Ground-state bootstrap of an anharmonic well in a magnetic field

A spinless particle of unit mass and charge moves in ℝ², with ħ = 1, in a uniform field B = 0.5 across the plane. H = ½(p − A)² + V, with A = ½B(−y, x) and
  V = 0.5(x² + y²) + (x² + y²)² − 0.25x²y² + x².
Bound the ground energy E₀ on both sides.

Bounds, including those on V and trial energies, are rounded outwards (lower ones down, upper ones up). Widths and growth factors come from the printed numbers, and keep two significant digits.

Expanded,
  H = 0.5p_x² + 0.5p_y² − 0.25xp_y + 0.25yp_x + x⁴ + 1.75x²y² + y⁴ + 1.53125x² + 0.53125y².
Means are averaged over the symmetries (x, y) → (−x, −y); y → −y with complex conjugation. The equations of motion are
  i[H, x] = p_x + 0.25y
  i[H, y] = p_y − 0.25x
  i[H, p_x] = 0.25p_y − 4x³ − 3.5xy² − 3.0625x
  i[H, p_y] = −0.25p_x − 3.5x²y − 4y³ − 1.0625y
and stationarity gives
  O = xy: ⟨xp_y⟩ + ⟨yp_x⟩ − 0.25⟨x²⟩ + 0.25⟨y²⟩ = 0
  O = xp_x: (16⟨p_x²⟩ + 4⟨xp_y⟩ + 4⟨yp_x⟩ − 64⟨x⁴⟩ − 56⟨x²y²⟩ − 49⟨x²⟩)/16 = 0
  O = yp_y: (16⟨p_y²⟩ − 4⟨xp_y⟩ − 4⟨yp_x⟩ − 56⟨x²y²⟩ − 64⟨y⁴⟩ − 17⟨y²⟩)/16 = 0
No operator lowers the ground energy, so ⟨O†[H, O]⟩ ≥ 0:
  O = x − iy: −⟨xp_y⟩ + ⟨yp_x⟩ + 0.25⟨x²⟩ + 0.25⟨y²⟩ + 1 ≥ 0
  O = p_x + ip_y: (−4⟨p_x²⟩ − 4⟨p_y²⟩ + 64⟨x³p_y⟩ − 56⟨x²yp_x⟩ + 56⟨xy²p_y⟩ − 64⟨y³p_x⟩ + 49⟨xp_y⟩ − 17⟨yp_x⟩ + 124⟨x²⟩ + 124⟨y²⟩ + 33)/16 ≥ 0
  O = p_x − ip_y: (4⟨p_x²⟩ + 4⟨p_y²⟩ − 64⟨x³p_y⟩ + 56⟨x²yp_x⟩ − 56⟨xy²p_y⟩ + 64⟨y³p_x⟩ − 49⟨xp_y⟩ + 17⟨yp_x⟩ + 124⟨x²⟩ + 124⟨y²⟩ + 33)/16 ≥ 0
  O = p_x − ix: (−32⟨p_x²⟩ + 8⟨xp_y⟩ − 8⟨yp_x⟩ − 128⟨x⁴⟩ − 112⟨x²y²⟩ + 94⟨x²⟩ + 56⟨y²⟩ + 65)/32 ≥ 0
  O = p_y − iy: (−32⟨p_y²⟩ + 8⟨xp_y⟩ − 8⟨yp_x⟩ − 112⟨x²y²⟩ − 128⟨y⁴⟩ + 56⟨x²⟩ + 158⟨y²⟩ + 33)/32 ≥ 0
Products of x and p are Weyl-ordered.

The lowest Landau level and V ≥ −0.001, which a sum of squares proves, give E₀ ≥ 0.249. With mixed moments, H equals 1.72 + Σ v†Gv, where the positive pivots of G's Gaussian elimination show that it is a sum of squares:
  v = (y², x², 1), G = [1, 0.875, −0.485375; 0.875, 1, −0.477375; −0.485375, −0.477375, 0.2595], pivots ≈ 1.0, 0.23, 0.012
    v†Gv = x⁴ + 1.75x²y² + y⁴ − 0.95475x² − 0.97075y² + 0.2595
  v = (p_y, ip_x, iy, x), G = [0.5, −0.0631, −0.8655, −0.125; −0.0631, 0.5, 0.125, 1.114; −0.8655, 0.125, 1.502, 0.2516; −0.125, 1.114, 0.2516, 2.486], pivots ≈ 0.50, 0.49, 0.0033, 0.0035
    v†Gv = 0.5p_x² + 0.5p_y² − 0.25xp_y + 0.25yp_x + 2.486x² + 1.502y² − 1.9795
So E₀ ≥ 1.72.

By themselves, squares O†O with O above weight 2 add nothing, since their leading terms can't cancel. They count in the rows that impose both ⟨O†O⟩ ≥ 0 and ⟨O†[H, O]⟩ ≥ 0. The weights are 1 for x and y and 2 for each momentum. The table has the least and greatest ⟨H⟩ that the constraints allow, for all O up to a weight, from exactly checked semidefinite duals. The width between them is relative to E₀ − min V ≈ 1.94.

constraints | free moments | lower | upper | width | seconds
squares only | 9 | 1.73 | none | — | 0.02
both, weight 2 | 7 | 1.73 | 2.26 | 0.27 | 0.04
both, weight 3 | 15 | 1.9429 | 1.963 | 0.010 | 0.07
both, weight 4 | 24 | 1.9440358 | 1.94417 | 6.9×10⁻⁵ | 0.2
both, weight 5 | 39 | 1.94403955 | 1.94403965 | 5.2×10⁻⁸ | 0.7

A trial state with 46 oscillator states a mode gives E₀ ≤ 1.94403956. With constraints left out at weight 3, each bound's distance from the opposite end of the best interval, [1.94403955, 1.94403956], grows by the factor in brackets:

restriction | lower | upper
momenta appear in no product | 1.9394 (×4.1) | 2.26 (×17)
no O above weight 2 mixes variables | 1.931 (×11) | 1.982 (×2.0)
⟨O†[H, O]⟩ ≥ 0 only to weight 2, stationarity kept | 1.73 (×190) | 2.26 (×17)
⟨O†O⟩ only to weight 2 | 1.73 (×190) | 2.26 (×17)

With ⟨H⟩ at most the trial state's energy, the constraints bound other means, beside uncertified values.

mean of | certified at weight 3 | an optimum with squares only
L = xp_y − yp_x | [0.0003, 0.0016] | 0.0021
x² + y² | [0.4413, 0.4430] | 0.51
x² − y² | [−0.0402, −0.0368] | −0.065
(x² + y²)² | [0.3676, 0.3693] | 0.26

The trial states (x + iy)ᵐ exp(−(x² + y²)/4v) have energies
  m = 0: 0.25/v + 2.0625v + 7.75v² ≤ 1.966 at v = 0.22
  m = 1: 0.5/v − 0.25 + 4.125v + 23.25v² ≤ 4.005 at v = 0.19
At B = 0, weight 3 and a trial state put the ground energy in [1.9291, 1.9304], so the diamagnetic shift is in [0.01363, 0.01494]. In other fields, at weight 3:

B | E₀ | ⟨xp_y − yp_x⟩
0.25 | [1.932, 1.953] | [−0.0033, 0.0048]
0.75 | [1.960, 1.979] | [−0.0019, 0.0061]
1 | [1.983, 2.002] | [−0.0012, 0.0067]